Testing the largest local energy for a sextic potential in four dimensions

(a) A particle in four dimensions has H = −∇² + V with V = 2r⁶ (ħ²/2m = 1). E₀ is its lowest energy with angular momentum ℓ = 1. Writing ψ = rYf(r), with Y a spherical harmonic, makes f a radial function in 6 dimensions, with ∇²f = f″ + 5f′/r and weight r⁵. Let φ > 0 stand for f and have −φ′/φ = W, where W = 2r − 4r³. Prove or refute the claim E₀ ≤ sup Hφ/φ.
(b) E₀ is its lowest energy with angular momentum ℓ = 2. Writing ψ = r²Yf(r), with Y a spherical harmonic, makes f a radial function in 8 dimensions, with ∇²f = f″ + 7f′/r and weight r⁷. The rest is as in (a).
(c) E₀ is its lowest energy with angular momentum ℓ = 3. Writing ψ = r³Yf(r), with Y a spherical harmonic, makes f a radial function in 10 dimensions, with ∇²f = f″ + 9f′/r and weight r⁹. Let φ > 0 stand for f and have −φ′/φ = W, where W = 3r/2 − 3r³/2. The rest is as in (a).

Bounds are rounded outwards (lower ones down, upper ones up). Gaps and percentages come from the rounded numbers as printed.

(a) The local energy is U = Hφ/φ = V + div W − W², where div W = W′ + 5W/r. Here
  div W = 12 − 32r² and W² = 16r⁶ − 16r⁴ + 4r²
  U = −14r⁶ + 16r⁴ − 36r² + 12
  12 − U = 14r⁶ − 16r⁴ + 36r² = 14r²(r² − 4/7)² + 220r²/7 ≥ 0
so sup U ≤ 12. That would bound E₀ if φ were a trial state, but it is not normalizable.

The other half of Barta's inequality, E₀ ≥ inf U, holds for any other W too, and needs no decay. With W = br² + a/r, U = 2r⁶ − b²r⁴ + (7b − 2ab)r + (4a − a²)/r², and inf U is largest near a = 0.396 and b = 2.52. For W = 5r²/2 + 2/(5r),
  div W = 35r/2 + 8/(5r²) and W² = 25r⁴/4 + 2r + 4/(25r²)
  U = 2r⁶ − 25r⁴/4 + 31r/2 + 36/(25r²)
  r²(U − 62/5) = 2r⁸ − 25r⁶/4 + 31r³/2 − 62r²/5 + 36/25 = (r − 6/5)²[(r − 2/3)²(2r⁴ + 112r³/15 + 3437r²/300 + 21r/2 + 9/4) + 331r³/1800 + 88r²/675] + 2623r⁵/27000 + 689r⁴/22500 ≥ 0
so E₀ ≥ 62/5 = 12.4. That exceeds 12, so the claim is false.

Upper bound. The state f = e^(−ar²/2) has ⟨rⁿ⁺²⟩/⟨rⁿ⟩ = (n + 6)/(2a), and kinetic energy 3a. So ⟨H⟩ = 3a + 120/a³, which has a minimum near a = 3.31, and a = 3 gives E₀ ≤ 9 + 40/9 = 121/9 < 13.45.

So 12.40 ≤ E₀ ≤ 13.45, a gap of 8.2% of the height above the bottom of the well. Numerically (uncertified) E₀ ≈ 12.870. On the same scale the lower bound misses it by 3.7%, and the upper by 4.5%.

(b) The local energy is U = Hφ/φ = V + div W − W², where div W = W′ + 7W/r. Here
  div W = 16 − 40r² and W² = 16r⁶ − 16r⁴ + 4r²
  U = −14r⁶ + 16r⁴ − 44r² + 16
  16 − U = 14r⁶ − 16r⁴ + 44r² = 14r²(r² − 4/7)² + 276r²/7 ≥ 0
so sup U ≤ 16. That would bound E₀ if φ were a trial state, but it is not normalizable.

With W = ar, U = 2r⁶ − a²r² + 8a, and inf U is largest near a = 3.13. For W = 3r,
  div W = 24 and W² = 9r²
  U = 2r⁶ − 9r² + 24
  U − 133/8 = 2r⁶ − 9r² + 59/8 = 2r²(r² − 5/4)² + 5(r² − 97/80)² + 31/1280 ≥ 0
so E₀ ≥ 133/8 > 16.6. That exceeds 16, so the claim is false.

Upper bound. The state f = e^(−ar²/2) has ⟨rⁿ⁺²⟩/⟨rⁿ⟩ = (n + 8)/(2a), and kinetic energy 4a. So ⟨H⟩ = 4a + 240/a³, which has a minimum near a = 3.66, and a = 4 gives E₀ ≤ 16 + 15/4 = 79/4 < 19.8.

So 16.6 ≤ E₀ ≤ 19.8, a gap of 17% of the height above the bottom of the well. Numerically (uncertified) E₀ ≈ 19.09. On the same scale the lower bound misses it by 13%, and the upper by 3.7%.

(c) The local energy is U = Hφ/φ = V + div W − W², where div W = W′ + 9W/r. Here
  div W = 15 − 18r² and W² = 9r⁶/4 − 9r⁴/2 + 9r²/4
  U = −r⁶/4 + 9r⁴/2 − 81r²/4 + 15
  15 − U = r⁶/4 − 9r⁴/2 + 81r²/4 = (1/4)r²(r² − 9)² ≥ 0
so sup U ≤ 15. That would bound E₀ if φ were a trial state, but it is not normalizable.

With W = ar, U = 2r⁶ − a²r² + 10a, and inf U is largest near a = 3.50. For W = 3r,
  div W = 30 and W² = 9r²
  U = 2r⁶ − 9r² + 30
  U − 67/3 = 2r⁶ − 9r² + 23/3 = 2r²(r² − 1)² + 4(r² − 11/8)² + 5/48 ≥ 0
so E₀ ≥ 67/3 > 22.3. That exceeds 15, so the claim is false.

Upper bound. Take f = χ = r e^(−5r²/2), so that f′/χ = 1/r − 5r. Averaging over the normalized χ², ⟨rⁿ⁺²⟩/⟨rⁿ⟩ = (n + 12)/10, so ⟨1/r²⟩ = 1, ⟨r²⟩ = 6/5 and ⟨r⁶⟩ = 336/125. Then
  kinetic = ⟨25r² − 10 + 1/r²⟩ = 30 − 10 + 1 = 21
  potential = ⟨2r⁶⟩ = 672/125
and E₀ ≤ 21 + 672/125 = 3297/125 < 26.4.

So 22.3 ≤ E₀ ≤ 26.4, a gap of 16% of the height above the bottom of the well. Numerically (uncertified) E₀ ≈ 26.05. On the same scale the lower bound misses it by 14%, and the upper by 1.3%.